Ising triangular-lattice fragment of five spins with a uniform cavity mode

With Pauli matrices X, Y, Z, and no cut-off on the quanta, whose energy is the unit,
H = h + a†a + gV(a + a†), g = 0.4,
h = 0.25(Z₁ + Z₂ + Z₃ + Z₄ + Z₅) + 0.25(Z₁Z₂ + Z₂Z₃ + Z₂Z₅ + Z₃Z₄ + Z₃Z₅ + Z₄Z₅),
V = X₁ + X₂ + X₃ + X₄ + X₅.
Enclose the lowest energy E.

Bounds, which may include a small safety margin, are rounded outwards (lower ones down, upper ones up). Gaps come from the printed numbers.

h has the lowest level −1.250. With |A|² = A†A, dropping |a + gV|² leaves h − 0.16V² ≥ −4.188, where
V² = 5 + 2(X₁X₂ + X₁X₃ + X₁X₄ + X₁X₅ + X₂X₃ + X₂X₄ + X₂X₅ + X₃X₄ + X₃X₅ + X₄X₅).
The bound ignores the commutators
C = [h, V] = 0.5i(Y₁ + Y₂ + Y₃ + Y₄ + Y₅) + 0.5i(Y₁Z₂ + Z₁Y₂ + Y₂Z₃ + Z₂Y₃ + Y₂Z₅ + Z₂Y₅ + Y₃Z₄ + Z₃Y₄ + Y₃Z₅ + Z₃Y₅ + Y₄Z₅ + Z₄Y₅),
D = [V, C] = −Z₁ − Z₂ − Z₃ − Z₄ − Z₅ + 2(Y₁Y₂ − Z₁Z₂ + Y₂Y₃ − Z₂Z₃ + Y₂Y₅ − Z₂Z₅ + Y₃Y₄ − Z₃Z₄ + Y₃Y₅ − Z₃Z₅ + Y₄Y₅ − Z₄Z₅),
C†C = 4.25 + 0.5Z₁ + 1.5(Z₂ + Z₃ + Z₅) + Z₄ + 0.5(X₁X₂ + Y₁Y₂ + Z₁Z₃ + Y₁Y₄ + Z₁Z₅ + X₂X₃ + Z₂Z₃ + X₂X₅ + Z₂Z₅ + X₃X₄ + Z₃Z₄ + X₃X₅ + X₄X₅ + Z₄Z₅) + Y₁Y₃ + Y₁Y₅ + Y₂Y₃ + Z₂Z₄ + Y₂Y₅ + Y₃Y₄ + Z₃Z₅ + Y₄Y₅ + 1.5(Y₂Y₄ + Y₃Y₅) + 0.5(Y₁Y₂Z₃ + Z₁Y₂Y₃ + Y₁Z₂Y₄ + Z₁Y₂Y₄ + Y₁Y₂Z₅ + Z₁Y₂Y₅ + Y₁Y₃Z₄ + Y₁Z₃Y₄ + Y₁Y₃Z₅ + Y₁Z₃Y₅ + Y₁Y₄Z₅ + Y₁Z₄Y₅ + Y₂Y₃Z₄ + Z₂Y₃Y₄ + Y₂Z₄Y₅ + Z₂Y₄Y₅) + Y₁Z₂Y₃ + Y₁Z₂Y₅ + Y₂Z₃Y₄ + Y₂Y₃Z₅ + Y₂Z₃Y₅ + Z₂Y₃Y₅ + Y₂Y₄Z₅ + Y₃Y₄Z₅ + Y₃Z₄Y₅ + Z₃Y₄Y₅ + 0.5(Y₁Z₂Y₃Z₄ + Y₁Z₂Z₃Y₄ + Z₁Y₂Y₃Z₄ + Z₁Y₂Z₃Y₄ + Y₁Z₂Y₃Z₅ + Y₁Z₂Z₃Y₅ + Z₁Y₂Y₃Z₅ + Z₁Y₂Z₃Y₅ + Y₁Z₂Y₄Z₅ + Y₁Z₂Z₄Y₅ + Z₁Y₂Y₄Z₅ + Z₁Y₂Z₄Y₅ + Y₂Y₃Z₄Z₅ + Y₂Z₃Z₄Y₅ + Z₂Y₃Y₄Z₅ + Z₂Z₃Y₄Y₅) + Y₂Z₃Y₄Z₅ + Z₂Y₃Z₄Y₅.

Eigenstates have ⟨[H, Va]⟩ = ⟨(C − V)a − gV²⟩ = 0. Adding cg times this and its adjoint turns the square into |a + g(1 − c)V − gcC|², and leaves h − g²[(1 + c²)V² − c(1 − c)D + c²C†C]. Its lowest level, a lower bound on E for any c, is at least −4.178 at c = 0.02, −4.174 at 0.03, −4.171 at 0.05, −4.184 at 0.1 and −4.226 at 0.15 (near the best of eleven values tried, 20 ms in all). For c = 0.05 the operator is
h − 0.1604V² + 0.0076D − 0.0004C†C.

The adiabatic bound works with the coordinate q = (a + a†)/2 instead. The zero-point energy of an oscillator of frequency κ gives a†a ≥ (1 − κ²)q² − (1 − κ)/2, and what is left can be minimized at each q. The lowest level of h + 0.8qV is concave in q, so it lies above its chords, and its slope is at most 4 in size. At q = 0, ±0.4, …, ±2.4 it is at least −1.251, −1.984, −3.446, −4.985, −6.549, −8.125, −9.708. With κ = 0.05 the worst piece is −0.245 − 3.94q + 0.9975q² − 0.475, at q ≈ 1.975, so E ≥ −4.611. A finer and wider grid gives −4.610 at κ = 0.05, and a coherent state at q = 2 gives E ≤ −4.124.

Ritz gives −1.940 with 1 quantum, −2.690 with 2, −3.546 with 4, −4.074 with 8 and −4.1301978 with 16. From below, E ≥ x if every 32×32 pivot Fₙ = h + n − x − (n + 1)g²VFₙ₊₁⁻¹V is positive, where a completed square shows Fₙ ≥ n/2 for large n. With that and Ritz at 33 quanta, E is in [−4.1302068, −4.1302067] (60 ms). Relative to the shift from h's level (≈ 2.88) the gaps are 2.0% (square), 1.4% (commutator) and 17% (adiabatic).

uncertified means | h | V² | D | C†C
lowest level at c = 0 | −0.35 | 24.00 | 3.93 | 4.65
at c = 0.05 | −0.32 | 24.17 | 3.47 | 4.78
Ritz state, with ⟨a†a⟩ ≈ 3.9 | −0.24 | 24.49 | 2.24 | 6.74

As g varies, with the lower bounds on the left:
g | square | commutator (c) | adiabatic (κ) | E | coherent state
0.1 | −1.305 | −1.293 (0.25) | −1.341 (0.82) | [−1.280, −1.279] | −1.249
0.2 | −1.575 | −1.536 (0.2) | −1.774 (0.25) | [−1.458, −1.457] | −1.346
0.3 | −2.551 | −2.525 (0.1) | −2.918 (0.1) | [−2.460, −2.459] | −2.445
0.4 | −4.188 | −4.171 (0.05) | −4.610 (0.05) | [−4.131, −4.130] | −4.124
0.6 | −9.091 | −9.084 (0.02) | −9.560 (0.05) | [−9.064, −9.063] | −9.062
0.8 | −16.053 | −16.049 (0.01) | −16.537 (0) | [−16.038, −16.037] | −16.036